First hole band in a continuum model of WSe₂/WS₂ at 3°

Take a moiré period of 5.0 nm and a mass of 0.43 mₑ, rounded so that a wave p = (h, j), in reciprocal vectors 60° apart, costs 187|p|² = 187(h² + hj + j²) meV. Summing over g = (1, 0), (−1, 1), (0, −1), and with illustrative couplings, one valley's holes see −16 Σ cos(g·r + 15°). K is (1/3, 1/3). With bands E₁(k) ≤ E₂(k) ≤ …, bound the first one's width W and the gap Δ = min E₂ − max E₁.

Bounds not marked as approximate are rounded outwards (lower ones down, upper ones up), scaled squared distances up and margins down. Percentages and bounds on W and Δ come from the printed numbers.

The potential is at least −46.4, so H ≥ 187|p|² − 46.4. Using that on the waves beyond a cutoff, in the Schur complement, gives a lower matrix to set against Ritz's. At Γ and ±K, combine each wave with its turns by 120°, which takes (1, 0) to (−1, 1), and by 240°, weighted by 1, ωᵐ and ω²ᵐ, with ω = exp(2πi/3). H conserves this rotation index m, and the waves with |p|² ≤ 1/3 give these small matrices:

k | m | diagonal entry | lowest level ≤ | with more waves
Γ | 0 | 0 | 0 | [−2.2, −2.1]
Γ | 1 | – | – | [178.4, 178.5]
Γ | 2 | – | – | [178.4, 178.5]
K | 0 | 187/3 − 16 cos 15° ≈ 46.88 | 46.9 | [45.3, 45.4]
K | 1 | 187/3 − 16 cos 135° ≈ 73.65 | 73.7 | [72.5, 72.6]
K | 2 | 187/3 − 16 cos 255° ≈ 66.47 | 66.5 | [66.0, 66.1]

Time reversal gives −K the levels of K, with m = 1 and 2 exchanged. In the whole zone |k| ≤ 1/√3, and one lower matrix serves for all levels below 174 if the omitted waves lie higher:

waves | omitted waves at least | upper − lower for E₁ and E₂ at the corners
13 | 187(√4 − 1/√3)² − 46.4 ≈ 332 | up to about 0.46
19 | 187(√7 − 1/√3)² − 46.4 ≈ 754 | up to about 0.00092

The symmetry k → −k, the rotations and a mirror with complex conjugation leave 1/12 of the zone, a triangle with corners Γ = (0, 0), M = (1/2, 0) and K = (1/3, 1/3). Cut it into cells, and let μ ≤ E₁ be the lower matrix's least eigenvalue. For any point c, μ − 187|k − c|² is concave in k, so its least value at the corners bounds the whole cell. With rounded entries, four triangles give E₁ ≥ −2.6:

corners | μ there | c | 187 × squared distance to c | least difference
Γ, (1/4, 0), (1/12, 1/12) | −2.2, 9.1, 1.6 | Γ | 0, 11.7, 3.9 | −2.6
(1/12, 1/12), (1/4, 0), (1/6, 1/6) | 1.6, 9.1, 12.8 | (1/12, 1/12) | 0, 3.9, 3.9 | 1.6
(1/6, 1/6), M, K | 12.8, 35.8, 45.3 | (1/6, 1/6) | 0, 15.6, 15.6 | 12.8
(1/4, 0), M, (1/6, 1/6) | 9.1, 35.8, 12.8 | (1/4, 0) | 0, 11.7, 3.9 | 8.9

From above, freeze each cell's lowest state at its centre. Its energy is convex in k, so the corners prove E₁ ≤ 53.7:

corners | frozen state's energy there
Γ, M, (1/6, 1/6) | −1.5, 43.3, 13.0
(1/6, 1/6), (1/3, 1/12), (1/4, 1/4) | 13.2, 24.0, 31.2
(1/4, 1/4), (1/3, 1/12), K | 31.2, 25.0, 53.7
(1/3, 1/12), M, K | 27.0, 38.4, 52.2

E₂ is bounded from below like E₁, after adding to the lower matrix a large multiple of the projector on the centre's lowest state, which has rank one. Conversely, E₁ ≤ −2.1735 at Γ, E₁ ≥ 45.3272 at K and E₂ ≤ 53.7401 at M, so Δ ≤ 8.4129 and W ≥ 47.5007. The slack is the distance to that, as a share of it. Now bisect the worst cell repeatedly, each half keeping its parent's bound if that is better. Here the corner values and distances aren't rounded.

triangles, at most | min E₁ ≥ | max E₁ ≤ | min E₂ ≥ | W ≤ | slack | time
4 | −2.2 | 53.7 | 48.0 | 55.9 | 18% | 70 ms
16 | −2.18 | 45.73 | 53.30 | 47.91 | 0.86% | 0.2 s
64 | −2.1764 | 45.3280 | 53.7396 | 47.5044 | 0.0078% | 0.8 s

So 47.5007 ≤ W ≤ 47.5044 and 8.4116 ≤ Δ ≤ 8.4129 meV. The band is isolated, with Δ/W ≥ 0.17, and has m = 0, 0 and 0 at Γ, K and −K.

As the amplitude varies from its 16 meV, these are the lowest state's m and the least margin by which it lies below the next:

amplitude | Γ | K | −K
2 | 0, by 185 | 0, by 2.4 | 0, by 2.4
6 | 0, by 181 | 0, by 7.5 | 0, by 7.5
20 | 0, by 172 | 0, by 26 | 0, by 26
60 | 0, by 180 | 0, by 84 | 0, by 84